Rydberg blockade on a 26-site patch of the maple-leaf lattice, at detuning Δ = 3

26 atoms sit on a triangular grid of spacing 1 (dots are empty):
   .   .   .   1   .
 .   2   3   4   5   .
   6   7   8   9   .
10  11   .  12  13  14
  15  16  17  18  19
20  21  22  23   .  24
   .   .  25  26   .
A radius of 1.9 blockades 92 pairs. No such pair may be doubly excited. In units of half the Rabi frequency, H = −Σ σˣᵢ − Δk on the allowed configurations, where k counts excited atoms and Δ = 3. Bound the lowest energy E₀.

Bounds, including those on Hψ/ψ, ⟨k⟩ and the cliques' levels, are rounded outwards (lower ones down, upper ones up). Widths come from the printed bounds.

Keeping the blockade only inside the cliques {1,4,5,9}, {2,3,6,7}, {8,12,13,17}, {10,11,15,16}, {14,18,19,24}, {20,21}, {22,23,25,26} enlarges the space, which can only lower the energy. Each clique is then a superatom whose drive grows as √size, with lowest level −(3 + √(9 + 4×4))/2 = −4 and −(3 + √(9 + 4×2))/2 > −3.562, so E₀ ≥ −6×4 − 3.562 = −27.562.

Off-diagonal elements are ≤ 0, so E₀ ≥ min Hψ/ψ for any ψ > 0 (Barta). The N(k) configurations with k excitations leave at most F(k) atoms free to be excited. Take ψ = 1.06ᵏ. Then Hψ/ψ (last column) is lowest for an excited set that leaves the most free:
k | N | such a set | its free atoms | F | −k/1.06 − 3k − 1.06F ≥
0 | 1 | {} | {1…26} | 26 | −27.56
1 | 26 | {1} | {2,6,7,8,10…26} | 21 | −26.21
2 | 233 | {1,2} | {10,12…26} | 16 | −24.85
3 | 899 | {1,2,10} | {12,13,14,17,18,19,21…26} | 12 | −24.56
4 | 1536 | {3,5,11,20} | {12,14,18,19,22…26} | 9 | −25.32
5 | 1081 | {2,10,21,23,24} | {1,4,5,9,13} | 5 | −25.02
6 | 245 | {3,5,11,12,14,20} | {22,25,26} | 3 | −26.85
7 | 10 | {1,2,10,12,14,21,26} | {} | 0 | −27.61
So this ψ gives E₀ ≥ −27.61. From above, ψ = 7.8ᵏ weights the rows by N×60.84ᵏ, mostly k = 5 (2.0%), k = 6 (28.1%) and k = 7 (69.8%). The unrounded weights give ⟨k⟩ ≥ 6.6766, so E₀ ≤ −(3 + 2/7.8)⟨k⟩ ≤ −21.74.

Now let ψ be any function of k. Barta gives E₀ ≥ −26.23 if every ratio r(k) = ψ(k+1)/ψ(k) has F(k)r(k) ≤ 26.23 − 3k − k/r(k−1). Rounding each down:
  r(0) = 26.23/26 → 1.00884
  r(1) = (26.23 − 3 − 1/1.00884)/21 → 1.05898
  r(2) = (26.23 − 6 − 2/1.05898)/16 → 1.14633
  r(3) = (26.23 − 9 − 3/1.14633)/12 → 1.21774
  r(4) = (26.23 − 12 − 4/1.21774)/9 → 1.21613
  r(5) = (26.23 − 15 − 5/1.21613)/5 → 1.42371
  r(6) = (26.23 − 18 − 6/1.42371)/3 → 1.33855
and finally 26.23 − 21 − 7/1.33855 ≈ 0.00046 ≥ 0. This is a tridiagonal eigenproblem with squared off-diagonals (k+1)F(k) = 26, 42, 48, 48, 45, 30, 21. Rayleigh's upper bound replaces F(k) by its mean (k+1)N(k+1)/N(k), giving 26, 2²×233/26 ≈ 35.8, 3²×899/233 ≈ 34.7, 4²×1536/899 ≈ 27.3, 5²×1081/1536 ≈ 17.6, 6²×245/1081 ≈ 8.16, 7²×10/245 ≈ 2.00.

Barta's and Rayleigh's bounds, each optimized separately, with parameters counted after symmetry and widths relative to the 2.7731 that driving provably gains below −21:
  ψ(k), from the two tridiagonal eigenvalues (7 parameters): [−26.2299, −21.9363], 155%
  a factor per excited atom (26 parameters, 0.2 s): [−26.5658, −23.7561], 101%
  × a function of k (32 parameters, 0.2 s): [−25.1989, −23.7567], 52%
  × a factor per free atom (58 parameters, 1 s): [−23.9937, −23.7715], 8.0%
  eigenvector (all 4031 configurations): [−23.7732, −23.7731]

Eigenvectors also give E₀ ≥ −22.2214 at Δ = 2.75 and −25.3487 at 3.25. By concavity in Δ, the ground state's ⟨k⟩ lies between 4(23.7731 − 22.2214) = 6.2068 and 4(25.3487 − 23.7731) = 6.3024. So a measurement finds one of the 10 maximum independent sets with probability ≥ ⟨k⟩ − 6 ≥ 0.2068 (numerically 0.46).